LiBe⁶⁺ at a bond length of 2, lowest π state: a short moment bootstrap, with its complete proof

An electron moves around two fixed nuclei on the z axis: A, of charge 4, at z = −1, and B, of charge 3, at z = 1. Its distances are a from A and b from B. E is the lowest level with angular momentum 1 about the z axis. In atomic units, without the constant Coulomb energy between A and B,
  H = −∇²/2 + V, with V = −4/a − 3/b.
A large variational calculation gives a computed E, which guides the searches but is not used in the proofs. The task is to bound E from both sides without a basis set, by a proof that can be checked by hand.

Use the prolate spheroidal coordinates λ = (a + b)/2 and μ = (a − b)/2, and let p = λ² − μ², so that λ ≥ 1, −1 ≤ μ ≤ 1 and V = μ/p − 7λ/p. The lowest state is unique and has no nodes beyond those that its symmetry forces, so it is χ times a function of λ and μ, where χ = x + iy. As ∇²χ = 0, ∇²(χf) = χΔf, where Δf = ∇²f + 2∇χ·∇f/χ. Then
  |∇λ|² = (λ² − 1)/p, |∇μ|² = (1 − μ²)/p, ∇λ·∇μ = 0, Δλ = 4λ/p, Δμ = −4μ/p.

Let ψ be the lowest state, ⟨X⟩ the mean of X with weight |ψ|², and g = ∇ ln(ψ/χ). For any function f, ⟨f(H − E)⟩ = 0, which after integrating by parts reads
  ⟨f|g|²/2 + f(V − E) − Δf/4⟩ = 0.
For any vector field Y, integrating by parts gives
  ⟨Y·g + div Y/2⟩ = 0,
where div includes the weight |χ|², so that div(h∇v) = ∇h·∇v + hΔv. Here Y and ∇f must stay bounded near the charges, have no jumps, and grow at most like a power, so that no boundary term is left. The bootstrap keeps a few of these identities, forgets that they come from a wave function, and allows any probability distribution of the configuration and of g that satisfies them. The bound is the lowest energy of any allowed distribution. An identity that this distribution already satisfies can't improve it alone. One that it violates may not either, if other distributions tie with it. To prove a bound, add the identities with multipliers, so that f and Y become sums. Completing the square in g gives
  ⟨f(V − E) − Δf/4 + div Y/2 − |Y|²/(2f)⟩ ≤ 0, provided that f ≥ 0.
So if the function in these brackets is nowhere negative with E₀ in place of E, then (E − E₀)⟨f⟩ ≥ 0, and E ≥ E₀. “Proved” means that this was verified rigorously for all configurations by Bernstein subdivision. Proved bounds are rounded outwards, the window comes from the printed bounds, and its percentage is rounded up. Limits are for ε → 0⁺, and a vanishing probability can still add to a mean that is large there. The distributions are rounded, so they meet even the kept identities only to within about 3% of their terms.

Each round scans a list of 10 simple identities for single additions, taking each f with its matching Y. It also looks for groups, by adding all the identities up to some degree and, if they gain, dropping the least useful in turn. It sets aside additions that gain too little, are numerically doubtful, or would bring more than 6 new identities or 12 in all. Of the rest it keeps the one with the largest estimate of ln(old gap/new gap)/(n + 1), even if another has a better bound. Here n is the number of identities added, and the gap is to the computed E. Any other additions shown are picked afterwards, and only if their bounds are worse and don't nearly tie. The tests on the distributions also come afterwards, and play no part in the choice.

Start with (1) and (2):
  (1) f = 1: ⟨|g|²⟩/2 + ⟨μ/p⟩ − 7⟨λ/p⟩ − E = 0.
  (2) Y = ∇λ: ⟨∇λ·g⟩ + 2⟨λ/p⟩ = 0.
With f = 1 and Y = 4∇λ, E ≥ −8 is proved.
The allowed distribution with the lowest energy is about this one (computed), which no wave function has:
  probability 1 at λ = 1/ε + 1, μ = 0 (far away, in the midplane), with g = −4∇λ
  probability 4ε at λ = 1, μ = ε − 1 (at A), with g = −4∇λ

Round 1. Some of the candidate identities, tested on this distribution with E = −8:
  (3) Y = μ∇λ: ⟨μ∇λ·g⟩ + 2⟨λμ/p⟩ = 0.
    Here the left side is 0 − 4.00 ≈ −4.00.
  (4) Y = μ∇μ: ⟨μ∇μ·g⟩ + ⟨1/p⟩/2 − 5⟨μ²/p⟩/2 = 0.
    Here the left side is 0 + 1.00 − 5.00 ≈ −4.00.
  (5) Y = ∇μ: ⟨∇μ·g⟩ − 2⟨μ/p⟩ = 0.
    Here the left side is 0 + 4.00 ≈ 4.00.
  (6) Y = λ∇μ: ⟨λ∇μ·g⟩ − 2⟨λμ/p⟩ = 0.
    Here the left side is 0 + 4.00 ≈ 4.00.
Adding identities to those kept so far would give (computed):
  (3): no gain (meaning under about 1% of what is left to gain)
  (4): E ≥ −3.8
  (5): E ≥ −6.1
  (6): E ≥ −6.5
Keep (4). With f = 1 and Y = 2.5∇λ − 2μ∇μ, E ≥ −3.8 is proved.
The allowed distribution with the lowest energy is about this one (computed), which no wave function has:
  probability 1 at λ = 1.48, μ = −0.63 (0.85 from A), with g = −2.5∇λ − 1.26∇μ

Round 2. Some of the candidate identities, tested on this distribution with E = −3.8:
  (3) as above.
    Here the left side is 1.05 − 1.04 ≈ 0.01.
  (5) as above.
    Here the left side is −0.424 + 0.703 ≈ 0.279.
Adding identities to those kept so far would give (computed):
  (3): no gain
  (5): E ≥ −3.63
Keep (5). The optimum is near f = 1 and Y = 2.41∇λ + (0.672 − 1.35μ)∇μ.
The search goes on, and adds identities in one more round. A short proof is then sought for each round in turn, from the last back, and this is the latest round that gives one. The best bound proved along the way, by Bernstein subdivision, is E ≥ −3.596, with f = 1 − 0.11λ + 0.02λ² and Y = 2.09∇λ + (0.6 − 1.21μ)∇μ.

For a short proof, settle for E₀ = −3.64. Try larger and larger scales for the multipliers, rounding them to whole numbers one at a time and optimizing the rest again. The shortest proof found has f = 13 and Y = 31∇λ + (9 − 18μ)∇μ. Then
  Δf = 0
  div Y = −2(9 − 62λ + 18μ − 45μ²)/p
  |Y|² = 961(λ² − 1)/p + (1 − μ²)(9 − 18μ)²/p
  U = f(V − E₀) − Δf/4 + div Y/2 = 0.04(1183p − 25(9 + 29λ + 5μ − 45μ²))/p
No term of f is negative, so it remains to show that 2fU ≥ |Y|². Multiply by D = 25(λ² − μ²), which is positive:
  2DU = −450 − 1450λ − 250μ + 2366λ² − 116μ²
  D|Y|² = −22000 − 8100μ + 24025λ² + 6075μ² + 8100μ³ − 8100μ⁴
  N = D(2fU − |Y|²) = 16150 − 18850λ + 4850μ + 6733λ² − 7583μ² − 8100μ³ + 8100μ⁴
N/(Df²) is lowest near λ = 1.4, μ = −0.56, so try simple squares, including some that are small there, along with factors that can't be negative in any configuration, and choose among them by linear programming:
  N = 1885(7 − 5λ)²/7 + 100(5 + 4μ − 9μ²)² + 36(1 − μ)(3 + 5μ)² + 3(1 − μ²) + 94(1 + μ) + 34 + 6λ²/7
In the final forms, every term is a product of squares and of factors that are nonnegative in the allowed ranges, so N ≥ 0 everywhere, and E ≥ −3.64.

For an upper bound, try ψ = χP exp(−S), with S = αλ and P a polynomial. With the parameters optimized (computed), a constant polynomial gives −3.328.
For one more term in it, 10 candidates are tried. The best, and a few of those that do clearly worse, would give:
  λμ: −3.385
  μ⁴: −3.375
  μ: −3.398
Keep μ.
The other nine are tried for the next term, and are listed in the same way:
  μ²: −3.481
  μ³: −3.402
  λ³: −3.398
Keep μ².

Take S = 7λ/3 and P = 1 − μ + μ². By the variational principle E ≤ ⟨WP² + |∇P|²/2⟩/⟨P²⟩, where ⟨X⟩ is now the mean of X with weight |χ|² exp(−2S). Here
  W = V + ΔS/2 − |∇S|²/2 = (49 − 42λ + 18μ − 49λ²)/(18p)
  P² = 1 − 2μ + 3μ² − 2μ³ + μ⁴
  |∇P|²/2 = (1 − 4μ + 3μ² + 4μ³ − 4μ⁴)/(2p)
The volume element times |χ|² is proportional to (1 − μ²)(λ² − 1)(λ² − μ²), with μ from −1 to 1 and λ from 1 to ∞. Every integrand is then a polynomial times exp(−kλ), and the integrals Aₙ of λⁿ exp(−kλ) obey Aₙ = A₀ + nAₙ₋₁/k.
With the exact means, ⟨P²⟩ ≈ 1.6042 and ⟨WP² + |∇P|²/2⟩ ≈ −5.5804, which proves E ≤ −3.478.

Together, −3.64 ≤ E ≤ −3.478, a window of 0.162. The continuum for this symmetry starts at 0, so the state is bound, and the window is at most 4.7% of its binding energy.